Free energy of the hard-core lattice gas on the stacked triangular lattice with two types of bond

The infinite stacked triangular lattice has a site at each integer (x,y,z). Sites that differ by (1,0,0), (0,1,0) or (0,0,1) share a bond of type 1, and those that differ by (1,−1,0) share a bond of type 2. Each site holds n = 0 or 1 particles. The Boltzmann weight has a factor (1 − nᵢnⱼ) for each bond of type 1, (1/2)^(nᵢnⱼ) for each bond of type 2 and (1/3)^nᵢ for each site. Z sums these weights on a box of N sites with free boundaries. Bound p = lim (ln Z)/N, which is −βf per site.

Bounds are rounded outwards (lower ones down, upper ones up), and the gaps between them come from the printed numbers.

Label sublattices by x + y + z mod 2, and give the states 0, 1 independent probabilities (1, 0) on sublattice 0; (4/5, 1/5) on sublattice 1, which breaks no exclusion. By Gibbs–Bogoliubov, p is at least any state's entropy plus its mean log weight, here 0.2502 + (1/50) ln(1/2) + (1/10) ln(1/3), so p ≥ 0.1264.

Order the sites by z, then y, then x, and write the weight as a product of one factor W per site, which depends on that site and on a few earlier ones, its shield. Summing over the last site turns its W into a number R(shield), and so on backwards, so each site multiplies Z by between min R and max R. Moving a positive factor from some sites in one W to their translates in another leaves p unchanged, and can make R more even. Site 0 is the origin, and its shield is the first k of 1, 2, … = (−1,0,0), (1,−1,0), (0,−1,0), (0,0,−1), (0,1,−1), (1,0,−1), (2,−1,0), (−1,1,−1), (1,1,−1), (−1,2,−1), (0,2,−1), (2,0,−1), (−2,0,0), (3,−1,0). States that break an exclusion within the shield cannot occur, and are left out.

With nothing moved, only the sites that interact with site 0 matter.
With the exclusion already obeyed on 2–3, W = (1 − n₀n₁)(1 − n₀n₃)(1 − n₀n₄) · (1/2)^(n₀n₂) · (1/3)^n₀, so R(0000) = 1 + 1/3 = 4/3, R(0100) = 1 + 1/6 = 7/6, and otherwise R = 1.
Hence 1 ≤ e^p ≤ 4/3, and 0.000 ≤ p ≤ 0.288.

At k = 4, move factors from 1 to 0; 3 to 0; 4 to 0 and 1,3 to 0,2.
With the exclusion already obeyed on 2–3, W = (1 − n₀n₁)(1 − n₀n₃)(1 − n₀n₄) · (1/2)^(n₀n₂) · (1/3)^n₀ · (9/10)^(3n₀ − n₀n₂ − n₁ + n₁n₃ − n₃ − n₄), so R(0000) = 1 + 0.243 = 1.243, R(0011) = R(1001) = R(1011) = R(1101) = 1.235, R(0100) = 1 + 0.135 = 1.135, and otherwise R = 1.111.
Hence, rounding outwards, 1.111 ≤ e^p ≤ 1.243, and 0.105 ≤ p ≤ 0.218.

Next, arbitrary moved factors are optimized for each side separately, the lower one by a local search. The upper bound is then the Markov entropy decomposition, which replaces the entropy per site by that of a site given its shield. Gaps are relative to Δ ≈ 0.177, the midpoint of the best bounds.
k | shield states | p ≥ | p ≤ | gap/Δ | time
4 | 12 | 0.171 | 0.202 | 18% | 0.09 s
5 | 18 | 0.171 | 0.202 | 18% | 0.08 s
6 | 30 | 0.171 | 0.186 | 8.5% | 0.07 s
7 | 50 | 0.171 | 0.184 | 7.3% | 0.08 s
8 | 80 | 0.1718 | 0.1794 | 4.3% | 0.1 s
10 | 190 | 0.1718 | 0.1793 | 4.2% | 0.1 s
12 | 510 | 0.1760 | 0.1791 | 1.8% | 0.3 s
14 | 1,224 | 0.1761 | 0.1788 | 1.5% | 0.9 s

Adding (1,0,−1) at k = 6 divides the gap by 2.1, while adding (0,1,−1) at k = 5 doesn't change it to the digits shown. The Bethe approximation, 0.1785, is not excluded by the bounds. At k = 12, the upper bound is 0.288 with nothing moved, 0.2169 with one-site factors, 0.1799 with pairs and 0.1791 with triples, as with all factors.

The local distribution that attains the k = 14 upper bound has, uncertified, ⟨nᵢnⱼ⟩ = 0.009 on type 2 and ⟨nᵢ⟩ = 0.115, against 0.020 and 0.100 in the product state. With the weight (1/3)^(nᵢ) changed to w^(nᵢ), w = 5/18 gives p ≤ 0.1587 and w = 2/5 gives p ≤ 0.2008. As p is convex in ln w, with slope ⟨nᵢ⟩, chords to p ≥ 0.1761 prove 0.095 ≤ ⟨nᵢ⟩ ≤ 0.136, averaged over sites.